Weighted cluster bounds for the Kondo lattice model on the chain at n = 4/5

Spin-½ electrons move on an infinite one-dimensional lattice. Each site i also has a localized spin ½, labelled i′. The bonds are j–(j+1). Each site has two bonds.

  H = −Σ_bonds t T_ij + Σ_sites J_K S_i·S_i′,

with T_ij = Σ_σ (c†_iσ c_jσ + h.c.), n_i = n_i↑ + n_i↓ and S_i the spin at i. Here t = 1 and J_K = 0.5. There are n = 4/5 electrons per site, and e is the ground-state energy per site. How well do clusters of 2 to 5 sites, and stars, bound e from below?

Bounds are rounded outwards (lower ones down, upper ones up), and levels are rounded down unless marked “about”. Unless stated otherwise, gaps and percentages come from the printed numbers.

Single bonds. Sharing each site's terms equally among its bonds writes H as a sum of two-site operators h.
  1 per cell: h = −T_12 + 0.25(S_1·S_1′ + S_2·S_2′). With N = 0 to 4 electrons the lowest levels are 0, −0.0625 − 0.125√73 ≥ −1.1306, −2.0134, −0.0625 − 0.125√73 ≥ −1.1306 and 0.
A bond holds N = 8/5 on average, and the cheapest mixture has N = 1 and 2, with weights 2/5 and 3/5, so e ≥ 2/5 × (−1.1306) + 3/5 × (−2.0134) ≥ −1.6603.

Stars. Give each site its own terms, with μ = −0.4, and half of each of its bonds. Its neighbours then enter through a single orbital 2, with hopping ½√(Σt²).
  Σt² = 2 × 1², so h = −√0.5 T_12 + 0.5 S_1·S_1′ + 0.4 n_1, with lowest levels 0, −0.6948, −1.0874, −0.3939 and 0.8 for N = 0 to 4.
So e ≥ −1.0874 − 0.4 × 0.8 = −1.4074.

Upper bounds come from trial states. Uncorrelated sites, filled at random so as to minimize just the on-site terms, have energy −0.3. A Fermi sea among frozen local spins (hardly any net spin) gives e ≤ −1.2154. Matrix-product states of bond dimension 16, 40 and 100 give e ≤ −1.2241, −1.2294 and −1.2302, the last with Sᶻ = 1/10 per cell. A gap is the distance from a lower bound to −1.2302, relative to the energy −0.3 + 1.2302 = 0.9302 gained over the uncorrelated sites.

Anderson's clusters. Averaging a ground state over the lattice's symmetries keeps its energy and gives equivalent terms equal means. So if a cluster operator h has the same total coefficient, for each type of term, as one cell of H − μ Σ n_i, then e − 0.8μ = ⟨h⟩, which is at least the lowest level λ of h over all sectors of particle number and Sᶻ. Each bound has its own best μ, and a cluster's means refer to a mixture of the lowest states of h with the right density. The table gives the lower bound on e when each total is shared equally, and when the shares are optimized.
row | sites | bonds | largest sector | equal weights | optimized | gap | seconds
(a) | 0 1 2 | 2 | 56 | −1.4599 | −1.4043 | 19% | <0.1
(b) | 0 1 2 3 | 3 | 346 | −1.3781 | −1.3227 | 9.9% | 0.4
(c) | 0 1 2 3 4 | 4 | 2252 | −1.3814 | −1.3100 | 8.6% | 2
With equal weights (c) loses to some smaller cluster. Optimized, (b) with 4 sites beats every equal-weight row.

Number the sites as listed, from 1. Row (a) has bonds 12 23. Its optimized weights, at μ = −0.3, round to
  h = −(T_12 + T_23)/2 + 0.5 S_2·S_2′ + 0.3 n_2.
With 0, 1, 2, … electrons the lowest levels are about 0.00, −0.75, −1.164, −1.164, −1.164, −0.52, 0.60. The proved minimum gives e ≥ −1.1643 − 0.3 × 0.8 = −1.4043.

Row (b) has bonds 12 23 34. Its optimized weights, at μ = −0.72, round to
  h = −0.53(T_12 + T_34)/2 − 0.47 T_23 + 0.03(S_1·S_1′ + S_4·S_4′)/2 + 0.47(S_2·S_2′ + S_3·S_3′)/2 + 0.16(n_1 + n_4)/2 + 0.56(n_2 + n_3)/2.
The levels are about 0.00, −0.45, −0.726, −0.747, −0.746, −0.54, −0.27, 0.48, 1.44. The proved minimum gives e ≥ −0.7469 − 0.72 × 0.8 = −1.3229. A separate certificate, not shown, has less rounded coefficients, and its own minimum over all particle numbers gives −1.3227.

Row (c) has bonds 12 23 34 45. In its certificate, at μ = −0.73, h is the sum over rows of the coefficient times the average of the operators.
operators | equal share | mean at equal shares (uncertified) | optimized coefficient, rounded
T_ij, total −1:
  T_12, T_45 | 1/2 | 1.55 | −0.28
  T_23, T_34 | 1/2 | 1.14 | −0.72
S_i·S_i′, total 0.5:
  S_1·S_1′, S_5·S_5′ | 2/5 | −0.09 | 0.04
  S_2·S_2′, S_4·S_4′ | 2/5 | −0.06 | 0.26
  S_3·S_3′ | 1/5 | −0.03 | 0.2
n_i, total 0.73:
  n_1, n_5 | 2/5 | 0.68 | 0.09
  n_2, n_4 | 2/5 | 0.99 | 0.37
  n_3 | 1/5 | 0.66 | 0.27
The levels are about 0.00, −0.39, −0.64, −0.705, −0.726, −0.680, −0.60, −0.38, −0.05, 0.62, 1.46. The proved minimum gives e ≥ −0.7260 − 0.73 × 0.8 = −1.3100. Equal weights let ⟨T_12⟩ exceed ⟨T_23⟩ by 0.41, and the optimum brings both to about 1.28.

Reweighting (c) gains 0.0714, or 47% of its gap at equal weights. By the unrounded bounds of separate runs, reweighting only T_ij gives 37% of that gain, only n_i gives 31% and only S_i·S_i′ gives 3%. Reweighting all but T_ij gives 38%, all but n_i gives 46% and all but S_i·S_i′ gives 68%.

The gap 0.0798 of (c) splits among the terms of H by the difference of their uncertified means:
term | coefficient per site | mean in the bound | in the best trial state | part of the gap
T_ij | −1 | 1.276 | 1.188 | 0.088
S_i·S_i′ | 0.5 | −0.068 | −0.084 | −0.008

Result: −1.3100 ≤ e ≤ −1.2302, a gap of 8.6%. The lower bound comes from row (c), as worked above. The best mean-field energy found, −1.2154, is too high by 0.0148 to 0.0946.